Concavity in a coupling for Rydberg atoms with blockade on a wheel with eight spokes

The bonds ⟨ij⟩ are 1–2, 1–8, 1–9, 2–3, 2–9, 3–4, 3–9, 4–5, 4–9, 5–6, 5–9, 6–7, 6–9, 7–8, 7–9, 8–9. Each atom is 0 or 1 (excited, at energy δ), and bonded atoms are never both excited. Each allowed flip has amplitude −g. Bound the lowest eigenvalue E(δ) over the whole range given, and at its midpoint the ground-state mean O of dH/dδ, which is the number of excited sites.
  (a) g = 1; −7 ≤ δ ≤ −5
  (b) g = 2; 0 ≤ δ ≤ 2
  (c) g = 2 on site 9 and 1 elsewhere; 0 ≤ δ ≤ 2

Bounds are rounded outwards (lower ones down, upper ones up). Percentages come from the rounded numbers as printed.

(a) No off-diagonal element is positive, so by Perron–Frobenius some ground state is nonnegative and has every symmetry. Up to the site permutations (1 2 3 4 5 6 7 8) and (1 3)(4 8)(5 7), the amplitudes (with their weights) are ψ₁ on 000000000 (1), ψ₂ on 100000000 (8), ψ₃ on 000000001 (1), ψ₄ on 101000000 (8), ψ₅ on 100100000 (8), ψ₆ on 100010000 (4), ψ₇ on 101010000 (8), ψ₈ on 101001000 (8), ψ₉ on 101010100 (2). The weight w counts the configurations that share an amplitude. H is symmetric for the squared norm Σ wψ², and ⟨H⟩ = Σ wψ(Hψ)/Σ wψ². On the amplitudes, H acts as
  (Hψ)₁ = −8ψ₂ − ψ₃
  (Hψ)₂ = −ψ₁ + δψ₂ − 2ψ₄ − 2ψ₅ − ψ₆
  (Hψ)₃ = −ψ₁ + δψ₃
  (Hψ)₄ = −2ψ₂ + 2δψ₄ − 2ψ₇ − ψ₈
  (Hψ)₅ = −2ψ₂ + 2δψ₅ − 2ψ₈
  (Hψ)₆ = −2ψ₂ + 2δψ₆ − 2ψ₇
  (Hψ)₇ = −2ψ₄ − ψ₆ + 3δψ₇ − ψ₉
  (Hψ)₈ = −ψ₄ − 2ψ₅ + 3δψ₈
  (Hψ)₉ = −4ψ₇ + 4δψ₉

For any positive ψ, the lowest level is a weighted average of the entry-by-entry ratios Hψ/ψ, as the overlap of ψ with that nonnegative ground state shows. So the least ratio is a lower bound (Barta). Barta's bound at the two ends:
  at δ = −7, ψ = (1, 1, 1, 1, 1, 1, 5, 1, 34) gives Hψ = (−9, −13, −8, −27, −18, −26, −142, −24, −972) and E ≥ −486/17 ≥ −28.59
  at δ = −5, ψ = (1, 1, 1, 2, 1, 2, 9, 1, 46) gives Hψ = (−9, −14, −6, −41, −14, −40, −187, −19, −956) and E ≥ −478/23 ≥ −20.79
A minimum of linear functions is concave, so in between E lies above the chord through these bounds: E ≥ −1.29 + 3.9δ.

The trial state (0, 0, 0, 0, 0, 0, 2, 0, 13) gives
  E ≤ [−208 − 208 + (96 + 1352)δ]/(32 + 338) = (−416 + 1448δ)/370,
so −24.690 ≤ E(−6) ≤ −24.6. The midpoint's ground state is a trial state at both ends, so E(midpoint ± s) ≤ E(midpoint) ± sO. Thus (−20.79 + 24.6) ≤ O ≤ (−24.6 + 28.59), or 3.810 ≤ O ≤ 3.990. Numerically (uncertified) E(−6) ≈ −24.650 and O ≈ 3.897, so the range is 4.6% of |O|.

(b) Now
  (Hψ)₁ = −16ψ₂ − 2ψ₃
  (Hψ)₂ = −2ψ₁ + δψ₂ − 4ψ₄ − 4ψ₅ − 2ψ₆
  (Hψ)₃ = −2ψ₁ + δψ₃
  (Hψ)₄ = −4ψ₂ + 2δψ₄ − 4ψ₇ − 2ψ₈
  (Hψ)₅ = −4ψ₂ + 2δψ₅ − 4ψ₈
  (Hψ)₆ = −4ψ₂ + 2δψ₆ − 4ψ₇
  (Hψ)₇ = −4ψ₄ − 2ψ₆ + 3δψ₇ − 2ψ₉
  (Hψ)₈ = −2ψ₄ − 4ψ₅ + 3δψ₈
  (Hψ)₉ = −8ψ₇ + 4δψ₉

Barta's bound at the two ends:
  at δ = 0, ψ = (45, 26, 10, 18, 15, 16, 13, 10, 11) gives Hψ = (−436, −254, −90, −176, −144, −156, −126, −96, −104) and E ≥ −88/9 ≥ −9.78
  at δ = 2, ψ = (59, 25, 13, 12, 11, 11, 6, 6, 4) gives Hψ = (−426, −182, −92, −88, −80, −80, −42, −32, −16) and E ≥ −22/3 ≥ −7.34
The chord gives E ≥ −9.78 + 1.22δ.

The trial state (8, 4, 2, 2, 2, 2, 1, 1, 1) gives
  E ≤ [−544 − 1152 − 32 − 352 − 320 − 160 − 112 − 96 − 16 + (128 + 4 + 64 + 64 + 32 + 24 + 24 + 8)δ]/(64 + 128 + 4 + 32 + 32 + 16 + 8 + 8 + 2) = (−2784 + 348δ)/294,
so −8.560 ≤ E(1) ≤ −8.28. The ends then give (−7.34 + 8.28) ≤ O ≤ (−8.28 + 9.78), or 0.940 ≤ O ≤ 1.500. Numerically E(1) ≈ −8.328 and O ≈ 1.242, so the range is 45% of |O|.

(c) Now
  (Hψ)₁ = −8ψ₂ − 2ψ₃
  (Hψ)₂ = −ψ₁ + δψ₂ − 2ψ₄ − 2ψ₅ − ψ₆
  (Hψ)₃ = −2ψ₁ + δψ₃
  (Hψ)₄ = −2ψ₂ + 2δψ₄ − 2ψ₇ − ψ₈
  (Hψ)₅ = −2ψ₂ + 2δψ₅ − 2ψ₈
  (Hψ)₆ = −2ψ₂ + 2δψ₆ − 2ψ₇
  (Hψ)₇ = −2ψ₄ − ψ₆ + 3δψ₇ − ψ₉
  (Hψ)₈ = −ψ₄ − 2ψ₅ + 3δψ₈
  (Hψ)₉ = −4ψ₇ + 4δψ₉

Barta's bound at the two ends:
  at δ = 0, ψ = (40, 21, 16, 14, 12, 13, 10, 8, 8) gives Hψ = (−200, −105, −80, −70, −58, −62, −49, −38, −40) and E ≥ −5
  at δ = 2, ψ = (58, 17, 23, 6, 6, 6, 3, 2, 2) gives Hψ = (−182, −54, −70, −18, −14, −16, −2, −6, 4) and E ≥ −54/17 ≥ −3.18
The chord gives E ≥ −5 + 0.91δ.

The trial state (14, 5, 6, 2, 2, 2, 1, 1, 1) gives
  E ≤ [−728 − 960 − 168 − 208 − 192 − 96 − 56 − 48 − 8 + (200 + 36 + 64 + 64 + 32 + 24 + 24 + 8)δ]/(196 + 200 + 36 + 32 + 32 + 16 + 8 + 8 + 2) = (−2464 + 452δ)/530,
so −4.090 ≤ E(1) ≤ −3.79. The ends then give (−3.18 + 3.79) ≤ O ≤ (−3.79 + 5), or 0.610 ≤ O ≤ 1.210. Numerically E(1) ≈ −3.812 and O ≈ 0.891, so the range is 67% of |O|.